The spin of six strongly repelling electrons on a seven-site cluster with 15 bonds

The seven sites have one orbital each, and the 15 bonds are 1–2–…–7, 1–3, 1–5, 1–7, 2–5, 2–7, 3–6, 3–7, 4–7 and 5–7. The Hamiltonian is H = −t Σ hᵢⱼ + U Σ nᵢ↑nᵢ↓, where hᵢⱼ = Σσ (c†ᵢσ cⱼσ + h.c.) hops along a bond. Here t = 1, so energies are in units of t.

This finite Hubbard model holds six electrons, and E(S) is its lowest energy with total spin S. Which spin does the ground state have at large U, and from which U on can that be proved?

Each U that suffices for the proof is rounded up, as are bounds marked ≤. Ratios come from the printed numbers.

The one-electron levels are −4.4551, −0.5194, 0 (twice), 1, 1.2858 and 2.6887. The fully polarized state fills the lowest six, for an energy of −2.6887 at any U. There is one hole, and the product of the matrix elements −t is negative around the loop through sites 1, 2 and 3, so Nagaoka's sign condition fails. Let T be the hopping, P project on states with no doubly occupied site, and Q = 1 − P. At U = ∞ only PTP is left.

S | multiplets in P | in Q | lowest of T | lowest of PTP
0 | 35 | 455 | −9.9490 | −2.95746
1 | 63 | 525 | −9.9490 | −3.19134
2 | 35 | 105 | −8.4296 | −3.17346
3 | 7 | 0 | −2.6887 | −2.68873

The triplet wins at U = ∞, and since that state feels no repulsion, its energy E* ≈ −3.19134 is an upper bound at every U. For another spin, let γ be the height of PTP above E*, and κ the depth of T below E*, so that Q(H − E*)Q ≥ U − κ. With B = QTP, the Schur complement shows that this spin lies above E* once U > κ + ‖B(PTP − E*)⁻¹B†‖, and more crudely once U > κ + ‖B‖²/γ. For S = 2 the crude value is about 5.2383 + 20.00/0.01788. Keeping all of QHQ gives the exact U at which the spin passes E*. Each value is rounded up and verified (0.2 s in all), and covers every larger U. S = 3 has no states in Q, and stays above E*.

S | κ | γ | ‖B‖² | U that suffices: crude | with the resolvent | with all of QHQ
0 | 6.7577 | 0.23388 | 28.94 | 131 | 125 | 117
2 | 5.2383 | 0.01788 | 20.00 | 1124 | 1055 | 1048

So the ground state is a triplet for every U ≥ 1048. The crude test asks for 1.07 times that, and the resolvent for 1.01 times. The triplet's own energy is lower at finite U, and an upper bound found at one U holds for all smaller U. Using it in place of E* extends the proof a step at a time.

from U | E(1) ≤ | first other spin to reach it | proved down to U
1048 | −3.2136 | 2 | 467
467 | −3.2414 | 2 | 276
276 | −3.2759 | 2 | 183
183 | −3.3187 | 2 | 129
129 | −3.3716 | 2 | 94.1
94.1 | −3.4377 | 2 | 70.4
70.4 | −3.5193 | 2 | 53.7
53.7 | −3.6189 | 2 | 41.5

Together these prove S = 1 for all U ≥ 41.5, where we stop. Uncertified values of E(S) − E*, for the spins that depend on U, are:

U | S = 0 | S = 1 | S = 2
10 | −2.002 | −1.992 | −1.678
20 | −1.025 | −1.095 | −0.886
50 | −0.301 | −0.458 | −0.353
100 | −0.038 | −0.232 | −0.169
200 | 0.097 | −0.117 | −0.076
500 | 0.179 | −0.047 | −0.020
1000 | 0.206 | −0.023 | −0.001

Other electron numbers N < 7 go the same way.

N | E* | other S | κ | γ | ‖B‖² | U with the resolvent | with all of QHQ
2 | −7.3151 (S = 0) | 1 | −2.3406 | 2.3406 | 0.00 | 0 | 0
3 | −7.0616 (S = 1/2) | 3/2 | −2.0871 | 2.0871 | 0.00 | 0 | 0
4 | −6.3979 (S = 0) | 1 | 3.0317 | 0.0479 | 21.64 | 395 | 388
4 | the same | 2 | −1.4234 | 1.4234 | 0.00 | 0 | 0
5 | −5.2757 (S = 3/2) | 1/2 | 4.6733 | 0.0307 | 27.19 | 710 | 702
5 | the same | 5/2 | −1.3012 | 1.3012 | 0.00 | 0 | 0